Quantum bond vibrations in an acyclic C₁₄H₁₆ skeleton

In a Su–Schrieffer–Heeger model without Coulomb terms, 14 π electrons in all, each of spin ½, move on 14 carbon atoms, bonded along 1–2–3–4–5–6–7–8–9–10, 5–13–14, 6–11–12. The one-electron matrix h has −t on each of the 13 bonds, and each t is the coordinate of its own untruncated oscillator, with the potential (t − 1)²/κ and the quantum ω. In units of an unstrained bond's hopping, κ = 1 and ω = 0.05. Enclose the ground energy E, counted from the free oscillators' zero-point energy.

Bounds are rounded outwards (lower ones down, upper ones up), and both terms of a bond's energy are rounded so as to lower it. The tables' gaps come from the printed numbers.

At t = 1, det(x + h) = (x⁷ + x⁶ − 6x⁵ − 4x⁴ + 10x³ + 4x² − 4x − 1)(x⁷ − x⁶ − 6x⁵ + 4x⁴ + 10x³ − 4x² − 4x + 1). The occupied Hückel levels are −2.202, −1.722, −1.511, −1.291, −0.804, −0.733, −0.229, which before rounding give −16.985. A Lewis structure that doubles 1–2, 3–4, 5–6, 7–8, 9–10, 11–12, 13–14, at t = 2, gives E ≤ −7·3 = −21.

At any geometry the electrons' energy is at least −tr|X|, with X = h − μ, and tr|X| ≤ tr(A + XA⁻¹X)/2 for every matrix A > 0. That is quadratic in the t's, so H lies above a set of softened harmonic oscillators. For μ = 0 and a diagonal A, each atom adds −A/2. A bond gains −ct², with c the mean of 1/A on its two atoms, and its ground energy is −c/(1 − κc) + (ω/2)(√(1 − κc) − 1).
A = 2.4, as in McClelland's bound, gives E ≥ −14·1.2 − 13(0.7143 + 0.006) = −26.1639. Better, take A = 1.9 on the four atoms with one bond, 2.4 on the eight atoms with two bonds and 2.8 on the two atoms with three bonds:
four bonds of type 1–2: c = 215/456, 1 − κc = 241/456, energy −0.8922 − 0.0069
four bonds of type 2–2: c = 5/12, 1 − κc = 7/12, energy −0.7143 − 0.006
four bonds of type 2–3: c = 65/168, 1 − κc = 103/168, energy −0.6311 − 0.0055
one bond of type 3–3: c = 5/14, 1 − κc = 9/14, energy −0.5556 − 0.005
So E ≥ −(4·1.9 + 8·2.4 + 2·2.8)/2 − 4·0.8991 − 4·0.7203 − 4·0.6366 − 1·0.5606 = −25.7846.

From above, relaxing the bonds to t = 1 + κp, with p the bond order, moves the levels to −3.43, −2.81, −2.53, −2.21, −1.61, −1.47, −0.66, at an elastic cost of 6.312. From the unrounded levels, that determinant gives E ≤ −23.111, and mixing in states with one phonon and one electron–hole pair gives E ≤ −23.133 (20 ms). The unrounded levels' HOMO–LUMO gap goes from 0.459 to 1.316. The tables give upper minus lower bound relative to the upper bound's gain over Hückel, here 6.148. The choice A = |X|, with μ at the Fermi level, makes the inequality exact at one geometry. At the relaxed one its diagonal is 1.79, 2.29, 2.09, 2.15, 2.32, 2.32, 2.15, 2.09, 2.29, 1.79, 2.27, 1.80, 2.27, 1.80. The first two rows are worked above, and each later bound is a separate certificate with a full matrix A.
A | E ≥ | gap
a number | −26.1639 | 49%
by number of bonds | −25.7846 | 43%
|X| with every t ≈ 1.65 | no bound: the oscillators are unstable | undefined
|X| at the relaxed geometry | −23.240 | 1.7%
optimized (8 ms) | −23.239 | 1.7%

At the relaxed geometry the comparison potential touches the true one and is convex, so for classical nuclei that geometry is the global minimum (to 10⁻⁶ in energy). The optimized A leaves frequencies of 0.38, 0.44, 0.48, 0.52, 0.52, 0.54, 0.60, 0.71, 0.72, 0.75, 0.76, 0.77, 0.79 times ω. Against the determinant it loses 0.128, 1.0% of that in the potential's minimum and 99.0% in zero-point energy, while the phonon admixture gains 0.022. Uncertified:
bonds | Hückel p | relaxed t | mean t in the lower bound
1–2, 9–10 | 0.86 | 1.93 | 1.92
2–3, 8–9 | 0.50 | 1.36 | 1.37
3–4, 7–8 | 0.76 | 1.86 | 1.84
4–5, 6–7 | 0.51 | 1.40 | 1.41
5–6 | 0.59 | 1.74 | 1.72
5–13, 6–11 | 0.45 | 1.35 | 1.36
11–12, 13–14 | 0.88 | 1.93 | 1.93

one change | range of relaxed t | E ≥, relaxed A | E ≥, optimized A | E ≤ | gap
ω = 0.03 | as above | −23.189 | −23.188 | −23.125 | 1.0%
ω = 0.3 | as above | −23.878 | −23.837 | −23.232 | 9.7%
ω = 0.5 | as above | −24.389 | −24.285 | −23.299 | 16%
ω = 1 | as above | −25.666 | −25.322 | −23.438 | 29%
κ = 0.1 | 1.04 to 1.09 | −17.601 | −17.600 | −17.584 | 2.7%
κ = 0.2 | 1.09 to 1.18 | −18.218 | −18.217 | −18.187 | 2.5%
κ = 0.3 | 1.13 to 1.27 | −18.837 | −18.836 | −18.793 | 2.4%
κ = 1.2 | 1.40 to 2.13 | −24.522 | −24.521 | −24.404 | 1.6%
κ = 1.5 | 1.46 to 2.42 | −26.465 | −26.464 | −26.334 | 1.4%